Casimir bounds for Cu₆Mn₂ as a triply bridged double cubane

Sites 1, 2, 4, 5, 7, 8 are Cu²⁺ (s = 1/2); sites 3, 6 are Mn²⁺ (s = 5/2). H = Σ J Sᵢ·Sⱼ over 15 bonds (model values, cm⁻¹):
J = 60 on 2–7, 4–5
J = 20 on 1–2, 1–4, 2–4, 5–7, 5–8, 7–8
J = 10 on 1–3, 2–3, 3–4, 5–6, 6–7, 6–8
J = 1 on 3–6
Bound E₀, the lowest of its 2304 energies, by splitting H into solvable pieces.

Bounds are rounded outwards (lower ones down, upper ones up). Gaps, the slack and its shares come from the printed numbers.

If H is a sum of pieces, E₀ is at least the sum of their lowest eigenvalues. S(A) sums the spins on the sites A, so S(A)² = Σ s(s+1) + 2Σ Sᵢ·Sⱼ. Two such spins of sizes a and b, coupled to c (written a ⊗ b → c), have S(A)·S(B) = [c(c+1) − a(a+1) − b(b+1)]/2. Images are under the 4 symmetries generated by (2 4)(5 7) and (1 8)(2 5)(3 6)(4 7).

Minimizing each bond, E₀ ≥ −6×20×(1/2)×(1/2 + 1) − 6×10×(1/2)×(5/2 + 1) − 2×60×(1/2)×(1/2 + 1) − (5/2)×(5/2 + 1) = −293.75. That would need S₂·S(1,3,4,7) = −3×0.75 − 1.75 = −4, below its minimum −2.5.

A star is a site with some of its neighbours. A linear program shares the couplings among stars:
  10 S₂·S(1,3,4,7) ≥ −10×(1/2)×(4 + 1) = −25; likewise S₄·S(1,2,3,5), S₅·S(4,6,7,8) and S₇·S(2,5,6,8)
  10 S₂·S(1,7) ≥ −10×(1/2)×(1 + 1) = −10; likewise S₄·S(1,5), S₅·S(4,8) and S₇·S(2,8)
  0.5 S₃·S(1,6) ≥ −0.5×(5/2)×(3 + 1) = −5; likewise S₆·S(3,8)
  9.5 S₁·S₃ ≥ −9.5×(1/2)×(5/2 + 1) = −16.625; likewise S₆·S₈
  20 S₂·S₇ ≥ −20×(1/2)×(1/2 + 1) = −15; likewise S₄·S₅
Pairs in several pieces get their full J: 2×10 = 20 on 1–2, 2–4; 9.5 + 0.5 = 10 on 1–3; 20 + 4×10 = 60 on 2–7; 2×0.5 = 1 on 3–6 (and pairs equivalent by symmetry). So E₀ ≥ −4×25 − 4×10 − 2×5 − 2×16.625 − 2×15 = −213.25. No weights do better: ⟨Sᵢ·Sⱼ⟩ = −0.25 on 1–2, 1–4, 2–4, 5–7, 5–8, 7–8; −1.75 on 1–3, 6–8; −1.25 on 2–3, 3–4, 5–6, 6–7; −0.75 on 2–7, 4–5; −8.25 on 3–6 obeys all such inequalities at this energy. But it makes S(1,2,3,4)² = 11 + 2×(−3×0.25 − 1.75 − 2×1.25) = 1, below its minimum 2.

Adding triangles and tetrahedra:
  5 S(1,2,3,4)² ≥ 5×1×2 = 10; likewise S(5,6,7,8)²
  5 S(1,2,4)² ≥ 5×(1/2)×(3/2) = 3.75; likewise S(5,7,8)²
  60 S₂·S₇ ≥ −60×(1/2)×(1/2 + 1) = −45; likewise S₄·S₅
  S₃·S₆ ≥ −(5/2)×(5/2 + 1) = −8.75
Pairs in several pieces get their full J: 2×10 = 20 on 1–2, 2–4 (and pairs equivalent by symmetry). Subtract the squares' s(s+1) terms, 60×0.75 + 10×8.75 = 132.5. So E₀ ≥ 2×10 + 2×3.75 − 2×45 − 8.75 − 132.5 = −203.75. Bicliques such as S(1,2)·S(3,4) gain nothing.

S(A)², S(B)² and S(A)·S(B) commute, so mixed pieces are solvable too, bonded or not:
  9 S(1,2,4)·S(3,5,7) + 13.25 S(1,2,4)² + 0.75 S(3,5,7)² is least at 3/2 ⊗ 7/2 → 2: 9×(−6.75) + 13.25×3.75 + 0.75×15.75 = 0.75 [2 images]
  −6.5 S(2,7)·S(1,4,5,8) + 6.5 S(2,7)² is least at 1 ⊗ 2 → 3: −6.5×2 + 6.5×2 = 0 [2 images]
  −2.5 S(1,3)·S(5,7) + 0.5 S(1,3)² + 2.5 S(5,7)² is least at 2 ⊗ 1 → 3: −2.5×2 + 0.5×6 + 2.5×2 = 3 [2 images]
  S(2,7)·S(3,6) + 0.75 S(2,7)² + 0.25 S(3,6)² is least at 1 ⊗ 2 → 1: (−3) + 0.75×2 + 0.25×6 = 0 [2 images]
  −5 S₂·S₅ ≥ −5×(1/2)×(1/2) = −1.25; likewise S₄·S₇
  27.5 S₂·S₇ ≥ −27.5×(1/2)×(1/2 + 1) = −20.625; likewise S₄·S₅
Pairs in several pieces get their full J: 26.5 − 6.5 = 20 on 1–2; 9 + 1 = 10 on 1–3, 2–3; 9 − 2.5 − 6.5 = 0 on 1–5; 26.5 + 5 + 1.5 − 2×6.5 = 20 on 2–4; 2×9 − 5 − 2×6.5 = 0 on 2–5; 1.5 + 1 − 2.5 = 0 on 2–6; 27.5 + 13 + 2×9 + 1.5 = 60 on 2–7; 2×0.5 = 1 on 3–6 (and pairs equivalent by symmetry). Subtract the squares' s(s+1) terms, 122.5×0.75 + 3.5×8.75 = 122.5. So E₀ ≥ 2×0.75 + 2×3 − 2×1.25 − 2×20.625 − 122.5 = −158.75.

Any state's mean energy bounds E₀ from above. A collinear state with 3, 5, 7, 8 down frustrates 1–2, 1–4, 2–4, 5–7, 5–8, 7–8 and gives −2×15 − 6×12.5 − 6.25 + 6×5 = −81.25. In a coupled state Sᵢ acts as gᵢS(A) (projection theorem), with g = 1 at first. Joining A to B adds the energy K times the product S(A)·S(B), where K = Σ J gᵢgⱼ over the bonds between them:
  S₂ with S₇, 1/2 ⊗ 1/2 → 0: product (0 − 0.75 − 0.75)/2 = −0.75, K = 60, energy −45.
  S₆ with S₈, 5/2 ⊗ 1/2 → 2: product (6 − 8.75 − 0.75)/2 = −1.75, K = 10, energy −17.5; g scales by (8.75 − 1.75)/6 = 7/6 and −1/6.
  S₁ with S(6,8), 1/2 ⊗ 2 → 5/2: product (8.75 − 0.75 − 6)/2 = 1, K = 0, energy 0; g scales by (0.75 + 1)/8.75 = 1/5 and 4/5.
  S₄ with S₅, 1/2 ⊗ 1/2 → 0: product (0 − 0.75 − 0.75)/2 = −0.75, K = 60, energy −45.
  S(1,6,8) with S₃, 5/2 ⊗ 5/2 → 0: product (0 − 8.75 − 8.75)/2 = −8.75, K = 10×(1/5) + 1×(14/15) = 44/15, energy −77/3.
So E₀ ≤ −2×45 − 17.5 − 77/3 = −799/6, with S = 0.

method | certified E₀ | relative gap to −146.14
15 bonds | ≥ −293.75 | 101%
+ 74 stars | ≥ −213.25 | 46%
+ 10 triangles and tetrahedra | ≥ −203.75 | 39%
+ 9 bicliques | ≥ −203.75 | 39%
12 pieces as above | ≥ −158.75 | 8.6%
best mixed pieces found (0.1 s) | ≥ −158.18 | 8.2%
SDP, ⟨O†O⟩ ≥ 0 for O linear in the spins (11 moments, <0.1 s) | ≥ −187.51 | 28%
SDP, O quadratic (91 moments, 0.1 s) | ≥ −146.30 | 0.11%
collinear | ≤ −81.25 | 44%
coupled | ≤ −133.16 | 8.9%
diagonalization (blocks ≤ 63, <0.1 s) | −146.15 to −146.14 | 0

Uncertified ⟨Sᵢ·Sⱼ⟩, averaged over images, in the ground state (coupled state in brackets): 0.08 (0.00) on 1–2, −1.74 (−1.75) on 1–3, −0.68 (0.00) on 2–3, −0.04 (0.00) on 2–4, −0.68 (−0.75) on 2–7, −7.97 (−8.17) on 3–6. The last split's slack, −146.14 + 158.75 = 12.61, divides among its pieces by how far their means in that state (from unrounded correlations) exceed their minima:
piece | mean | minimum | share with images
27.5 S₂·S₇ | −18.57 | −20.625 | 33%
9 S(1,2,4)·S(3,5,7) + 13.25 S(1,2,4)² + 0.75 S(3,5,7)² | 1.9 | 0.75 | 18%
−5 S₂·S₅ | −0.19 | −1.25 | 17%
−2.5 S(1,3)·S(5,7) + 0.5 S(1,3)² + 2.5 S(5,7)² | 3.91 | 3 | 14%
−6.5 S(2,7)·S(1,4,5,8) + 6.5 S(2,7)² | 0.80 | 0 | 13%
S(2,7)·S(3,6) + 0.75 S(2,7)² + 0.25 S(3,6)² | 0.33 | 0 | 5%

Diagonalization finds S = 0 for the ground state. It puts other total spins, led by 1, above −144.01, so at least 2.13 cm⁻¹ higher.